Lehmann's and Ritz's bounds from two functions for a well between two plateaus

(a) A particle on the line has H = −d²/dx² + V with V = 8 tanh⁴x − 4 tanh³x (ħ²/2m = 1). E₀ < E₁ < … are its levels. Enclose E₀ and E₁ with 2 × 2 matrices.
(b) As in (a), with V = 60 tanh⁴x − 4 tanh³x.

Bounds, including those on roots, are rounded outwards (lower ones down, upper ones up). Percentage gaps come from the rounded numbers as printed.

(a) Put t = tanh x ∈ (−1, 1), so that t′ = 1 − t² and V = 8t⁴ − 4t³, which tends to 12 on the left and 4 on the right.

Let E₂ mean the edge of the continuum if there is no third level. The Rosen–Morse potential V₀ = 12t² − 3t has levels eₙ = 12 − (3 − n)² − (9/4)/(3 − n)² while 3 − n > √6/2, and a continuum from 9. Since
  V − V₀ + 5 = 8t⁴ − 4t³ − 12t² + 3t + 5 = (1 − t)[8(t + 3/4)²(1 − t) + (1/2)(t + 1)] ≥ 0
min–max gives E₂ ≥ 9 − 5 = 4.

Put K = H − 4, and take χ₁ = φ = e^x·(sech x)^(3/2) and χ₂ = tφ. Then Kχ₁ = (8t⁴ − 4t³ − 15t²/4 + 3t − 7/2)φ and Kχ₂ = (8t⁵ − 4t⁴ − 35t³/4 + 5t² + 3t/2 − 2)φ. Averaging over the normalized φ², (n + 3)⟨tⁿ⁺¹⟩ = n⟨tⁿ⁻¹⟩ + 2⟨tⁿ⟩, so ⟨t⟩ = 2/3, ⟨t²⟩ = 7/12, ⟨t³⟩ = 1/2, ⟨t⁴⟩ = 11/24, ⟨t⁵⟩ = 5/12, ⟨t⁶⟩ = 25/64, ⟨t⁷⟩ = 35/96, ⟨t⁸⟩ = 133/384, ⟨t⁹⟩ = 21/64 and ⟨t¹⁰⟩ = 161/512. Then
  A₁₁ = (χ₁, Kχ₁) = ⟨8t⁴ − 4t³ − 15t²/4 + 3t − 7/2⟩ = 11/3 − 2 − 35/16 + 2 − 7/2 = −97/48
  A₁₂ = (χ₁, Kχ₂) = ⟨8t⁵ − 4t⁴ − 35t³/4 + 5t² + 3t/2 − 2⟩ = 10/3 − 11/6 − 35/8 + 35/12 + 1 − 2 = −23/24
  A₂₂ = (χ₂, Kχ₂) = ⟨8t⁶ − 4t⁵ − 35t⁴/4 + 5t³ + 3t²/2 − 2t⟩ = 25/8 − 5/3 − 385/96 + 5/2 + 7/8 − 4/3 = −49/96
  B₁₁ = (Kχ₁, Kχ₁) = ⟨64t⁸ − 64t⁷ − 44t⁶ + 78t⁵ − 1055t⁴/16 + 11t³/2 + 141t²/4 − 21t + 49/4⟩ = 133/6 − 70/3 − 275/16 + 65/2 − 11605/384 + 11/4 + 329/16 − 14 + 49/4 = 2107/384
  B₁₂ = (Kχ₁, Kχ₂) = ⟨64t⁹ − 64t⁸ − 84t⁷ + 114t⁶ − 243t⁵/16 − 53t⁴ + 48t³ − 11t²/2 − 45t/4 + 7⟩ = 21 − 133/6 − 245/8 + 1425/32 − 405/64 − 583/24 + 24 − 77/24 − 15/2 + 7 = 463/192
  B₂₂ = (Kχ₂, Kχ₂) = ⟨64t¹⁰ − 64t⁹ − 124t⁸ + 150t⁷ + 969t⁶/16 − 263t⁵/2 + 59t⁴/4 + 50t³ − 71t²/4 − 6t + 4⟩ = 161/8 − 21 − 4123/96 + 875/16 + 24225/1024 − 1315/24 + 649/96 + 25 − 497/48 − 4 + 4 = 3491/3072
and the overlaps are S = [[1, 2/3], [2/3, 7/12]]. A is negative definite, with determinant 521/4608.

Write E = 4 − s. Ritz's det(A + sS) = 0 is 640s² − 1896s + 521 = 0, with roots of at least 2.656 and 0.306. Lehmann's det(B + sA) = 0 is 133376s² − 560504s + 495729 = 0, with roots of at most 2.937 and 1.266. The latter is Ritz's method for 1/K on the vectors Kχ, and gives lower bounds on E₀ and E₁, since K has no third negative level.

So 1.063 ≤ E₀ ≤ 1.344 and 2.734 ≤ E₁ ≤ 3.694, gaps of 12% and 39% of the numerical spacing. The uncertified numerical values are 1.2296 and 3.6613.

(b) Put t = tanh x ∈ (−1, 1), so that t′ = 1 − t² and V = 60t⁴ − 4t³, which tends to 64 on the left and 56 on the right.

The Rosen–Morse potential V₀ = 42t² − t has levels eₙ = 42 − (6 − n)² − (1/4)/(6 − n)² while 6 − n > √2/2, and a continuum from 41. Since
  V − V₀ + 8 = 60t⁴ − 4t³ − 42t² + t + 8 = 60(t² − t/30 − 7/20)² + (1 − t)(t/15 + 7/15) + 11/60 ≥ 0
min–max gives E₂ ≥ 1663/64 − 8 = 1151/64 > 53/3.

Put K = H − 53/3, and take χ₁ = φ = e^(x/2) sech⁵x and χ₂ = tφ. Then Kχ₁ = (60t⁴ − 4t³ − 30t² + 5t − 155/12)φ and Kχ₂ = (60t⁵ − 4t⁴ − 42t³ + 6t² − 11t/12 − 1)φ. Averaging over the normalized φ², (n + 10)⟨tⁿ⁺¹⟩ = n⟨tⁿ⁻¹⟩ + ⟨tⁿ⟩, so ⟨t⟩ = 1/10, ⟨t²⟩ = 1/10, ⟨t³⟩ = 1/40, ⟨t⁴⟩ = 1/40, ⟨t⁵⟩ = 1/112, ⟨t⁶⟩ = 1/112, ⟨t⁷⟩ = 1/256, ⟨t⁸⟩ = 1/256, ⟨t⁹⟩ = 1/512 and ⟨t¹⁰⟩ = 1/512. Then
  A₁₁ = (χ₁, Kχ₁) = ⟨60t⁴ − 4t³ − 30t² + 5t − 155/12⟩ = 3/2 − 1/10 − 3 + 1/2 − 155/12 = −841/60
  A₁₂ = (χ₁, Kχ₂) = ⟨60t⁵ − 4t⁴ − 42t³ + 6t² − 11t/12 − 1⟩ = 15/28 − 1/10 − 21/20 + 3/5 − 11/120 − 1 = −929/840
  A₂₂ = (χ₂, Kχ₂) = ⟨60t⁶ − 4t⁵ − 42t⁴ + 6t³ − 11t²/12 − t⟩ = 15/28 − 1/28 − 21/20 + 3/20 − 11/120 − 1/10 = −71/120
  B₁₁ = (Kχ₁, Kχ₁) = ⟨3600t⁸ − 480t⁷ − 3584t⁶ + 840t⁵ − 690t⁴ − 590t³/3 + 800t² − 775t/6 + 24025/144⟩ = 225/16 − 15/8 − 32 + 15/2 − 69/4 − 59/12 + 80 − 155/12 + 24025/144 = 1795/9
  B₁₂ = (Kχ₁, Kχ₂) = ⟨3600t⁹ − 480t⁸ − 4304t⁷ + 948t⁶ + 386t⁵ − 1184t⁴/3 + 604t³ − 625t²/12 + 985t/144 + 155/12⟩ = 225/32 − 15/8 − 269/16 + 237/28 + 193/56 − 148/15 + 151/10 − 125/24 + 197/288 + 155/12 = 17489/1260
  B₂₂ = (Kχ₂, Kχ₂) = ⟨3600t¹⁰ − 480t⁹ − 5024t⁸ + 1056t⁷ + 1606t⁶ − 1850t⁵/3 + 121t⁴ + 73t³ − 1607t²/144 + 11t/6 + 1⟩ = 225/32 − 15/16 − 157/8 + 33/8 + 803/56 − 925/168 + 121/40 + 73/40 − 1607/1440 + 11/60 + 1 = 391/90
and the overlaps are S = [[1, 1/10], [1/10, 1/10]]. A is negative definite, with determinant 554293/78400.

Write E = 53/3 − s. Ritz's det(A + sS) = 0 is 7056s² − 138936s + 554293 = 0, with roots of at least 14.131 and 5.558. Lehmann's det(B + sA) = 0 is 4988637s² − 104568276s + 475444924 = 0, with roots of at most 14.294 and 6.668.

So 3.372 ≤ E₀ ≤ 3.536 and 10.998 ≤ E₁ ≤ 12.109, gaps of 2.0% and 13% of the numerical spacing. The uncertified numerical values are 3.4603 and 11.7709.